Free energy of the spin-½ Heisenberg antiferromagnet on the fluorite net with two types of bond at T = 10

The infinite fluorite net has sites A, B and C in each cell (x,y,z). With a bare letter meaning cell 0, the bonds of type 1 are the translates of A–B, A–B(−1,0,0), B–C and B–C(−1,0,0); those of type 2 are the translates of A–B(0,−1,0), A–B(0,0,−1), B–C(0,−1,0) and B–C(0,0,−1). Each site has Pauli matrices σ = (X, Y, Z), and H is the sum of σᵢ·σⱼ over bonds of type 1 and 2 σᵢ·σⱼ over bonds of type 2. Bound f = −T ln tr e^(−H/T) per site.

Bounds are rounded outwards (lower ones down, upper ones up). Gaps and their scale Δ come from the printed numbers, and Δ is rounded up.

Cover the lattice with copies of a tile of N sites. The product of their Gibbs states gives Nf ≤ −T ln tr e^(−H_tile/T) + ⟨cut bonds⟩ (Gibbs–Bogoliubov).

The tile 1 = C(0,0,−1), 2 = B, 3 = A(0,1,0) has these levels.
total spin 1/2: −8, 0
total spin 3/2: 4
The trace is 2e^(4/5) + 2 + 4e^(−2/5) ≈ 9.1324, and the cut bonds average zero, so f ≤ −7.3727.

The tile 1 = C(0,0,−1), 2 = B(0,1,−1), 3 = C(0,−1,0), 4 = B, 5 = A(0,1,0), 6 = A(0,0,1), repeated by (1,0,0), (0,1,0) and (0,0,2), has these levels.
total spin 0: −16, −6 − 2√17, −8, 0, −6 + 2√17
total spin 1: the characteristic polynomial has the factor E³ + 16E² − 80E − 256, and the levels are −19.438, −8 (×3), −2.297, 0 (×2), 4, 5.735
total spin 2: −4√5, 0, 4, 8, 4√5
total spin 3: 12
With them unrounded, the trace is 3e^(1.94) + e^(8/5) + e^(1.42) + 5e^(0.89) + 10e^(4/5) + … ≈ 94.576, so f ≤ −7.5823.

These are the bounds from the tiles found to keep the most squared coupling, with times that leave out that search.
N | bonds kept | f ≤ | time
3 | 2 of 8 | −7.3727 | <0.01 s
6 | 6 of 16 | −7.5823 | <0.01 s
9 | 10 of 24 | −7.6541 | 0.03 s
12 | 14 of 32 | −7.6870 | 1 s

Now order the sites by z, then y, then x, then letter. Give each a shield, a few earlier sites, and let h be its bonds to earlier sites. By strong subadditivity, f is at least the mean over sites of ⟨h⟩ − T[S(site and shield) − S(shield)]. Each term alone is at least −T ln λmax(R), where R is e^(−h/T) traced over the site.
A has the earlier neighbours B(−1,0,0), B(0,−1,0), B(0,0,−1), and R has eigenvalues 2.032 (×2), 2.226 (×2), 2.506 (×4). Its shield then grows by C(0,−1,0), C(0,0,−1), C(−1,0,0).
B has the earlier neighbours A, C(−1,0,0), C(0,−1,0), C(0,0,−1), and R has eigenvalues 2.000, 2.086 (×3), 2.099, 2.282 (×3), 2.377 (×3), 2.661 (×5). Its shield then grows by B(0,1,−1), B(1,−1,0).
C has the earlier neighbour B, and R = 2.032. Its shield then grows by C(0,1,−1), C(1,−1,0), C(1,0,−1), B(0,2,−1), B(1,1,−1).
So −(10/3) ln(2.506 × 2.661 × 2.032) gives f ≥ −8.69. The Markov entropy decomposition instead minimizes that mean over density matrices that agree wherever their images under H's symmetries overlap, with shields grown to k sites. Its gap to the best tiling's f ≤ −7.6870 is given relative to Δ = 1.15, the most that the best lower bound lets f lie below −T ln 2.
k | unknown averages | f ≥ | gap/Δ | time
1 | 24 | −8.5737 | 77% | 0.4 s
2 | 25 | −8.4152 | 63% | 0.3 s
3 | 31 | −8.3282 | 56% | 0.3 s
4 | 62 | −8.2776 | 51% | 0.5 s
5 | 237 | −8.1686 | 42% | 2 s
6 | 898 | −8.0769 | 34% | 17 s

These are some uncertified averages in the density matrices that attain those bounds, with a dash where none of them holds the sites.
average | k = 1 | k = 2 | k = 6
⟨XX⟩ on A, B | −0.223 | −0.214 | −0.129
⟨XX⟩ on A, B(0,−1,0) | −0.297 | −0.268 | −0.240
⟨ZZ⟩ on B(−1,0,0), B(0,−1,0) | 0.314 | 0.320 | 0.110
⟨ZZ⟩ on B(0,−1,0), B(0,0,−1) | 0.333 | 0.333 | 0.097
⟨ZZ⟩ on A, C(−1,0,0) | 0.333 | 0.333 | 0.056
⟨ZZ⟩ on A, C(0,−1,0) | 0.316 | 0.260 | 0.068
⟨ZZ⟩ on C(−1,0,0), C(0,−1,0) | 0.316 | 0.260 | 0.058
⟨ZZ⟩ on C(0,−1,0), C(0,0,−1) | 0.333 | 0.104 | 0.058
⟨ZZ⟩ on B, C(0,1,−1) | – | −0.352 | −0.068

With translations as the only lattice symmetry, k = 5 gives −8.2009. For comparison, the high-temperature series −T ln 2 − 10T⁻¹ − 12T⁻² + 50T⁻³ is no bound. It is set beside the bounds on f here.
T | k = 5 ≥ | tiles ≤ | series
40 | −28.008 | −27.906 | −27.983
20 | −14.445 | −14.232 | −14.387
10 | −8.169 | −7.687 | −8.001
5 | −6.006 | −4.914 | −5.546
5/2 | −5.832 | −4.011 | −4.453